Electron capture from hydrogen (n = 2) into Mg¹¹⁺ (n = 16)

An electron in ℝ³ has H = −½Δ − 12/r_A − 1/r_B in atomic units, with A and B fixed R apart. In ξ = (r_A+r_B)/R and η = (r_B−r_A)/R, the level 16uπ of MgH¹²⁺ has axial angular momentum m = 1, no node in ξ and 14 nodes in η, and 17vπ has one more in η (the names are those of the united atom). How close do their energies E come for 60 ≤ R ≤ 80?

Bounds are rounded outwards (lower ones down, upper ones up). Percentages and the tables' bounds on the gap come from the printed numbers.

A's n = 16 parabolic state with n₁ = 0, n₂ = 14 has E ≈ −9/32 − 1/R − 28/R² − 2456/(3R³), and B's n = 2 state with n₂ = 0 has E ≈ −1/8 − 12/R + 72/R³. To order 1/R these uncertified curves meet at 11/(5/32) = 70.4, and with all their terms at 66.4. Their combinations have 14 + 0 = 14 or 15 nodes in η.

With E = −2p²/R², 2r_Ar_B(H−E) is the sum of X = −∂(ξ²−1)∂ + 1/(ξ²−1) + p²(ξ²−1) − 13Rξ on ξ > 1 and Y = −∂(1−η²)∂ + 1/(1−η²) + p²(1−η²) − 11Rη on |η| < 1. Both levels use X's lowest eigenvalue α, with Y's 15th or 16th β. Those never coincide, so 16uπ and 17vπ can't cross. As α + β grows with p and vanishes at a level, the level is above a trial energy exactly when α + β > 0 there. On Laguerre and Legendre series, X and Y are diagonal plus a sum of squares. Dropping the squares beyond a cut gives exact floors under α and β, and zeroing the coefficients beyond it gives ceilings.
At R = 65.47 and p = 25.72, 16uπ has α ≤ −785.41 and β ≤ 785.38, so α + β ≤ −0.03, and 17vπ has α ≥ −785.42 and β ≥ 785.44, so α + β ≥ 0.02. In Y, 661.5(1−η²) − 720.2η crests at η = −0.54 with the value 857.5, 72.1 above 16uπ's β ≈ 785.4, so the electron has to tunnel from B to A.

At 65.47, cuts at N Laguerre and L Legendre terms give:
N | L | 16uπ | 17vπ | apart by at least | time
3 | 36 | [−0.398, −0.308] | [−0.351, −0.300] | overlap | 60 ms
4 | 39 | [−0.3138, −0.3086] | [−0.3088, −0.3070] | overlap | 60 ms
4 | 42 | [−0.30902, −0.30867] | [−0.30876, −0.30856] | overlap | 70 ms
4 | 46 | [−0.308777, −0.308703] | [−0.308684, −0.308634] | 0.000019 | 80 ms
5 | 46 | [−0.3087068, −0.3087050] | [−0.3086376, −0.3086358] | 0.0000674 | 70 ms
6 | 50 | [−0.3087053, −0.3087052] | [−0.3086362, −0.3086360] | 0.000069 | 80 ms

From 60 to 80 the two trade places. The last column has each one's probability (uncertified) of being on B's side of the crest in Y's potential.
R | 16uπ | 17vπ | gap ≤ | on B
60 | [−0.326, −0.325] | [−0.314, −0.313] | 0.013 | >0.99, <0.01
65.4 | [−0.30888, −0.30887] | [−0.30872, −0.30871] | 0.00017 | 0.95, 0.05
65.45 | [−0.308747, −0.308746] | [−0.308668, −0.308667] | 8.0×10⁻⁵ | 0.74, 0.26
65.47 | [−0.30870523, −0.30870522] | [−0.30863609, −0.30863608] | 6.92×10⁻⁵ | 0.48, 0.52
65.5 | [−0.308664, −0.308663] | [−0.308570, −0.308569] | 9.5×10⁻⁵ | 0.16, 0.84
65.55 | [−0.30862, −0.30861] | [−0.30844, −0.30843] | 0.00019 | 0.04, 0.96
80 | [−0.301, −0.300] | [−0.276, −0.275] | 0.026 | <0.01, >0.99

A table says nothing between its rows, but the product RE falls as R grows, by the virial theorem. So on a stretch [x, y] the gap is at least (y × 17vπ's floor at y − x × 16uπ's ceiling at x)/y. For instance,
on [74, 80], (74×0.303 − 80×0.276)/80 ≥ 0.00427;
on [70.5, 74], (70.5×0.305 − 74×0.288)/74 ≥ 0.00257;
on [68.5, 70.5], (68.5×0.3064 − 70.5×0.2955)/70.5 ≥ 0.00220;
on [65.4755, 65.484], (65.4755×0.308695 − 65.484×0.308608)/65.484 ≥ 4.69×10⁻⁵;
on [65.4677, 65.4755], (65.4677×0.308709 − 65.4755×0.308626)/65.4755 ≥ 4.62×10⁻⁵;
on [65.4596, 65.4677], (65.4596×0.308725 − 65.4677×0.308641)/65.4677 ≥ 4.58×10⁻⁵;
on [60.6, 62.8], (60.6×0.3235 − 62.8×0.311)/62.8 ≥ 0.00116;
on [60, 60.6], (60×0.325 − 60.6×0.314)/60.6 ≥ 0.00778.
29 stretches prove a gap of at least 4.00×10⁻⁵, 48 stretches (3.9 s) prove 6.40×10⁻⁵, and 82 stretches (7.8 s) prove 6.80×10⁻⁵. So the least gap is in [6.80×10⁻⁵, 6.92×10⁻⁵], which fixes it to 1.8%; its top end is 0.055% of hydrogen's n = 2 binding energy.

The slopes of the two series differ by 11/R² − 56/R³ − 2672/R⁴ = 0.00222 at R = 65.5. With that, Landau–Zener theory (no bound) gives even odds of capture in one passage at the radial speed π(6.92×10⁻⁵)²/(2 ln 2 × 0.00222) = 4.9×10⁻⁶.